Temple's inequality for two bosons and an impurity on a tetrahedron

The bonds ⟨ij⟩ are 1–2, 1–3, 1–4, 2–3, 2–4, 3–4. Two bosons hop with amplitude −t and an impurity with −t′. Two bosons on one site have energy U, and each boson on the impurity's site adds V. Enclose the lowest eigenvalue E₀ for
  (a) t = 2; t′ = 3; U = −8; V = 6
  (b) t = 1; t′ = 1; U = −8; V = 1
  (c) t = 2; t′ = 4; U = 8; V = 3

Bounds on energies and overlaps are rounded outwards (lower ones down, upper ones up). Percentages come from the rounded numbers as printed.

(a) Let ψ depend on the particles' sites, in the order named. No off-diagonal element is positive, so by Perron–Frobenius some ground state is nonnegative and has every symmetry. Up to the site permutations (1 2 3 4) and (1 2), and exchanging the bosons, the amplitudes (with their weights) are ψ₁ on [1,1,1] (4), ψ₂ on [1,1,2] (12), ψ₃ on [1,2,1] (24), ψ₄ on [1,2,3] (24). The weight w counts the configurations that share an amplitude. H is symmetric for the squared norm Σ wψ², and ⟨H⟩ = Σ wψ(Hψ)/Σ wψ². On the amplitudes, H acts as
  (Hψ)₁ = 4ψ₁ − 9ψ₂ − 12ψ₃
  (Hψ)₂ = −3ψ₁ − 14ψ₂ − 4ψ₃ − 8ψ₄
  (Hψ)₃ = −2ψ₁ − 2ψ₂ − ψ₃ − 10ψ₄
  (Hψ)₄ = −4ψ₂ − 10ψ₃ − 7ψ₄

Delete row and column 2. What is left maps (3, 4, 5) to (−36, −60, −75), so none of its levels is below the smallest entry-by-entry ratio of the second vector to the first (Barta). By interlacing, the second level of these equations is at least β = −15. Then ⟨(H − E₀)(H − β)⟩ ≥ 0 gives E₀ ≥ ⟨H⟩ − σ²/(β − ⟨H⟩), for a state of variance σ² with ⟨H⟩ < β (Temple), while E₀ ≤ ⟨H⟩.

ψ = (1, 2, 1, 1) has Hψ = (−26, −43, −17, −25), and
  ⟨ψ|ψ⟩ = 4 + 48 + 24 + 24 = 100
  ⟨ψ|Hψ⟩ = −104 − 1032 − 408 − 600 = −2144
  ⟨Hψ|Hψ⟩ = 2704 + 22188 + 6936 + 15000 = 46828
So ⟨H⟩ = −2144/100 = −21.44 and σ² = 46828/100 − (2144/100)² = 8.6064. In terms of the three sums, Temple's bound is (β⟨ψ|Hψ⟩ − ⟨Hψ|Hψ⟩)/(β⟨ψ|ψ⟩ − ⟨ψ|Hψ⟩), so E₀ ≥ [−15·(−2144) − 46828]/[−15·100 + 2144] = −3667/161 ≥ −22.7764.

ψ = (4, 7, 3, 4) has Hψ = (−83, −154, −65, −86), and
  ⟨ψ|ψ⟩ = 64 + 588 + 216 + 384 = 1252
  ⟨ψ|Hψ⟩ = −1328 − 12936 − 4680 − 8256 = −27200
  ⟨Hψ|Hψ⟩ = 27556 + 284592 + 101400 + 177504 = 591052
So ⟨H⟩ = −27200/1252 = −6800/313 ≤ −21.7252 and σ² = 591052/1252 − (27200/1252)² ≈ 0.1002. Then E₀ ≥ [−15·(−27200) − 591052]/[−15·1252 + 27200] ≥ −21.7402. This state's squared overlap with the ground state is at least (β − ⟨H⟩)/(β − E₀) (Eckart), and so by the lower bound at least 0.997.

Hence −21.7402 ≤ E₀ ≤ −21.7252, a gap of 0.11% of the trial energy's depth below the best unsymmetrized configuration (at −8). Numerically (uncertified) E₀ ≈ −21.7301, so the lower bound has 67% of the slack.

(b) Now
  (Hψ)₁ = −6ψ₁ − 3ψ₂ − 6ψ₃
  (Hψ)₂ = −ψ₁ − 10ψ₂ − 2ψ₃ − 4ψ₄
  (Hψ)₃ = −ψ₁ − ψ₂ − 2ψ₃ − 4ψ₄
  (Hψ)₄ = −2ψ₂ − 4ψ₃ − 3ψ₄

Delete row and column 2. What is left maps (5, 2, 2) to (−42, −17, −14), so β = −17/2.

ψ = (2, 3, 1, 1) has Hψ = (−27, −38, −11, −13), and
  ⟨ψ|ψ⟩ = 16 + 108 + 24 + 24 = 172
  ⟨ψ|Hψ⟩ = −216 − 1368 − 264 − 312 = −2160
  ⟨Hψ|Hψ⟩ = 2916 + 17328 + 2904 + 4056 = 27204
So ⟨H⟩ = −2160/172 = −540/43 ≤ −12.5581 and σ² = 27204/172 − (2160/172)² ≈ 0.4559. Then E₀ ≥ [−(17/2)·(−2160) − 27204]/[−(17/2)·172 + 2160] = −4422/349 ≥ −12.6705.

ψ = (11, 15, 4, 5) has Hψ = (−135, −189, −54, −61), and
  ⟨ψ|ψ⟩ = 484 + 2700 + 384 + 600 = 4168
  ⟨ψ|Hψ⟩ = −5940 − 34020 − 5184 − 7320 = −52464
  ⟨Hψ|Hψ⟩ = 72900 + 428652 + 69984 + 89304 = 660840
So ⟨H⟩ = −52464/4168 = −6558/521 ≤ −12.5873 and σ² = 660840/4168 − (52464/4168)² ≈ 0.1099. Then E₀ ≥ [−(17/2)·(−52464) − 660840]/[−(17/2)·4168 + 52464] ≥ −12.6143. This state's squared overlap with the ground state is at least 0.993.

Hence −12.6143 ≤ E₀ ≤ −12.5873, a gap of 0.59% of the trial energy's depth below the best unsymmetrized configuration (at −8). Numerically E₀ ≈ −12.5952, so the lower bound has 71% of the slack.

(c) Now
  (Hψ)₁ = 14ψ₁ − 12ψ₂ − 12ψ₃
  (Hψ)₂ = −4ψ₁ − 4ψ₃ − 8ψ₄
  (Hψ)₃ = −2ψ₁ − 2ψ₂ − 5ψ₃ − 12ψ₄
  (Hψ)₄ = −4ψ₂ − 12ψ₃ − 8ψ₄

Delete row and column 4. What is left maps (5, 4, 4) to (−26, −36, −38), so β = −19/2.

ψ = (2, 2, 3, 3) has Hψ = (−32, −44, −59, −68), and
  ⟨ψ|ψ⟩ = 16 + 48 + 216 + 216 = 496
  ⟨ψ|Hψ⟩ = −256 − 1056 − 4248 − 4896 = −10456
  ⟨Hψ|Hψ⟩ = 4096 + 23232 + 83544 + 110976 = 221848
So ⟨H⟩ = −10456/496 = −1307/62 ≤ −21.0806 and σ² = 221848/496 − (10456/496)² ≈ 2.8806. Then E₀ ≥ [−(19/2)·(−10456) − 221848]/[−(19/2)·496 + 10456] ≥ −21.3294.

ψ = (4, 5, 7, 8) has Hψ = (−88, −108, −149, −168), and
  ⟨ψ|ψ⟩ = 64 + 300 + 1176 + 1536 = 3076
  ⟨ψ|Hψ⟩ = −1408 − 6480 − 25032 − 32256 = −65176
  ⟨Hψ|Hψ⟩ = 30976 + 139968 + 532824 + 677376 = 1381144
So ⟨H⟩ = −65176/3076 ≤ −21.1885 and σ² = 1381144/3076 − (65176/3076)² ≈ 0.0516. Then E₀ ≥ [−(19/2)·(−65176) − 1381144]/[−(19/2)·3076 + 65176] ≥ −21.1930. This state's squared overlap with the ground state is at least 0.999.

Hence −21.1930 ≤ E₀ ≤ −21.1885, a gap of 0.021% of the trial energy's depth below the best unsymmetrized configuration (at 0). Numerically E₀ ≈ −21.19082, so the upper bound has 52% of the slack.